A Schur complement for Rydberg atoms with blockade on a graph of six sites and nine bonds

The bonds ⟨ij⟩ are 1–2, 1–3, 1–4, 2–4, 2–5, 3–4, 3–5, 4–5, 5–6. Each atom is 0 or 1 (excited, at energy δ), and bonded atoms are never both excited. Each allowed flip has amplitude −g. Enclose the lowest eigenvalue E₀ for
  (a) g = 1; δ = 0 on site 1, −4 on site 6 and −6 elsewhere
  (b) g = 1; δ = −4

Bounds, including intermediate ones, are rounded outwards (lower ones down, upper ones up). Percentages come from the rounded numbers as printed.

(a) No off-diagonal element is positive, so by Perron–Frobenius some ground state is nonnegative and has every symmetry. Up to the site permutation (2 3), the amplitudes (with their weights) are ψ₁ on 000000 (1), ψ₂ on 100000 (1), ψ₃ on 010000 (2), ψ₄ on 000100 (1), ψ₅ on 000010 (1), ψ₆ on 000001 (1), ψ₇ on 100010 (1), ψ₈ on 100001 (1), ψ₉ on 011000 (1), ψ₁₀ on 010001 (2), ψ₁₁ on 000101 (1), ψ₁₂ on 011001 (1). The weight w counts the configurations that share an amplitude. H is symmetric for the squared norm Σ wψ², and ⟨H⟩ = Σ wψ(Hψ)/Σ wψ². On the amplitudes, H acts as
  (Hψ)₁ = −ψ₂ − 2ψ₃ − ψ₄ − ψ₅ − ψ₆
  (Hψ)₂ = −ψ₁ − ψ₇ − ψ₈
  (Hψ)₃ = −ψ₁ − 6ψ₃ − ψ₉ − ψ₁₀
  (Hψ)₄ = −ψ₁ − 6ψ₄ − ψ₁₁
  (Hψ)₅ = −ψ₁ − 6ψ₅ − ψ₇
  (Hψ)₆ = −ψ₁ − 4ψ₆ − ψ₈ − 2ψ₁₀ − ψ₁₁
  (Hψ)₇ = −ψ₂ − ψ₅ − 6ψ₇
  (Hψ)₈ = −ψ₂ − ψ₆ − 4ψ₈
  (Hψ)₉ = −2ψ₃ − 12ψ₉ − ψ₁₂
  (Hψ)₁₀ = −ψ₃ − ψ₆ − 10ψ₁₀ − ψ₁₂
  (Hψ)₁₁ = −ψ₄ − ψ₆ − 10ψ₁₁
  (Hψ)₁₂ = −ψ₉ − 2ψ₁₀ − 16ψ₁₂

Single out ψ₁₂, which has the lowest diagonal entry. Call its index a, and write Hₐₖ for the coefficient of ψₖ in (Hψ)ₐ. The block Q of the other amplitudes has no positive off-diagonal element. So for any positive vector u, it exceeds the diagonal matrix of the ratios dₖ = (Qu)ₖ/uₖ by a sum of squares. Eliminating those amplitudes then proves H ≥ E, if E is below every dₖ and Σₖ HₐₖHₖₐ/(dₖ − E) ≤ Hₐₐ − E. With u = (1, …, 1) the ratios are −6, −3, −9, −8, −8, −9, −8, −6, −14, −12, −12, and E = −16.78 passes:
  1/(−14 + 16.78) + 2/(−12 + 16.78) ≤ 0.7782 ≤ −16 + 16.78 = 0.78.

With u = (1, 1, 1, 1, 1, 1, 1, 1, 3, 2, 1) the ratios are −6, −3, −12, −8, −8, −11, −8, −6, −38/3, −11, −12, and E = −16.62 passes:
  1/(−38/3 + 16.62) + 2/(−11 + 16.62) ≤ 0.6089 ≤ −16 + 16.62 = 0.62.

For an upper bound, ψ = (0, 0, 1, 0, 0, 1, 0, 0, 7, 5, 0, 30) has Hψ = (−3, 0, −18, 0, 0, −14, 0, −1, −116, −82, −1, −497) and ⟨H⟩ = (−36 − 14 − 812 − 820 − 14910)/(2 + 1 + 49 + 50 + 900) = −8296/501 ≤ −16.5588. Second-order perturbation theory, Hₐₐ − Σₖ HₐₖHₖₐ/(Hₖₖ − Hₐₐ), gives −16 − 1/4 − 1/3 ≈ −16.583, within the bounds.

Hence −16.62 ≤ E₀ ≤ −16.5588, a gap of 11% of the trial energy's depth below the best unsymmetrized configuration (at −16). Numerically (uncertified) E₀ ≈ −16.5608, so the lower bound has 97% of the slack.

(b) Now
  (Hψ)₁ = −ψ₂ − 2ψ₃ − ψ₄ − ψ₅ − ψ₆
  (Hψ)₂ = −ψ₁ − 4ψ₂ − ψ₇ − ψ₈
  (Hψ)₃ = −ψ₁ − 4ψ₃ − ψ₉ − ψ₁₀
  (Hψ)₄ = −ψ₁ − 4ψ₄ − ψ₁₁
  (Hψ)₅ = −ψ₁ − 4ψ₅ − ψ₇
  (Hψ)₆ = −ψ₁ − 4ψ₆ − ψ₈ − 2ψ₁₀ − ψ₁₁
  (Hψ)₇ = −ψ₂ − ψ₅ − 8ψ₇
  (Hψ)₈ = −ψ₂ − ψ₆ − 8ψ₈
  (Hψ)₉ = −2ψ₃ − 8ψ₉ − ψ₁₂
  (Hψ)₁₀ = −ψ₃ − ψ₆ − 8ψ₁₀ − ψ₁₂
  (Hψ)₁₁ = −ψ₄ − ψ₆ − 8ψ₁₁
  (Hψ)₁₂ = −ψ₉ − 2ψ₁₀ − 12ψ₁₂

Single out ψ₁₂. With u = (1, …, 1) the ratios are −6, −7, −7, −6, −6, −9, −10, −10, −10, −10, −10, and E = −13 passes:
  1/(−10 + 13) + 2/(−10 + 13) ≤ 1.0000 ≤ −12 + 13 = 1.

With u = (1, 1, 1, 1, 1, 2, 1, 1, 3, 3, 1) the ratios are −7, −7, −11, −6, −6, −17/2, −10, −11, −26/3, −9, −11, and E = −12.78 passes:
  1/(−26/3 + 12.78) + 2/(−9 + 12.78) ≤ 0.7723 ≤ −12 + 12.78 = 0.78.

For an upper bound, ψ = (0, 0, 1, 0, 0, 1, 0, 0, 4, 4, 0, 17) has Hψ = (−3, 0, −12, 0, 0, −12, 0, −1, −51, −51, −1, −216) and ⟨H⟩ = (−24 − 12 − 204 − 408 − 3672)/(2 + 1 + 16 + 32 + 289) = −216/17 ≤ −12.7058. Second-order perturbation theory gives −12 − 1/4 − 1/2 = −12.75, within the bounds.

Hence −12.78 ≤ E₀ ≤ −12.7058, a gap of 11% of the trial energy's depth below the best unsymmetrized configuration (at −12). Numerically E₀ ≈ −12.7095, so the lower bound has 95% of the slack.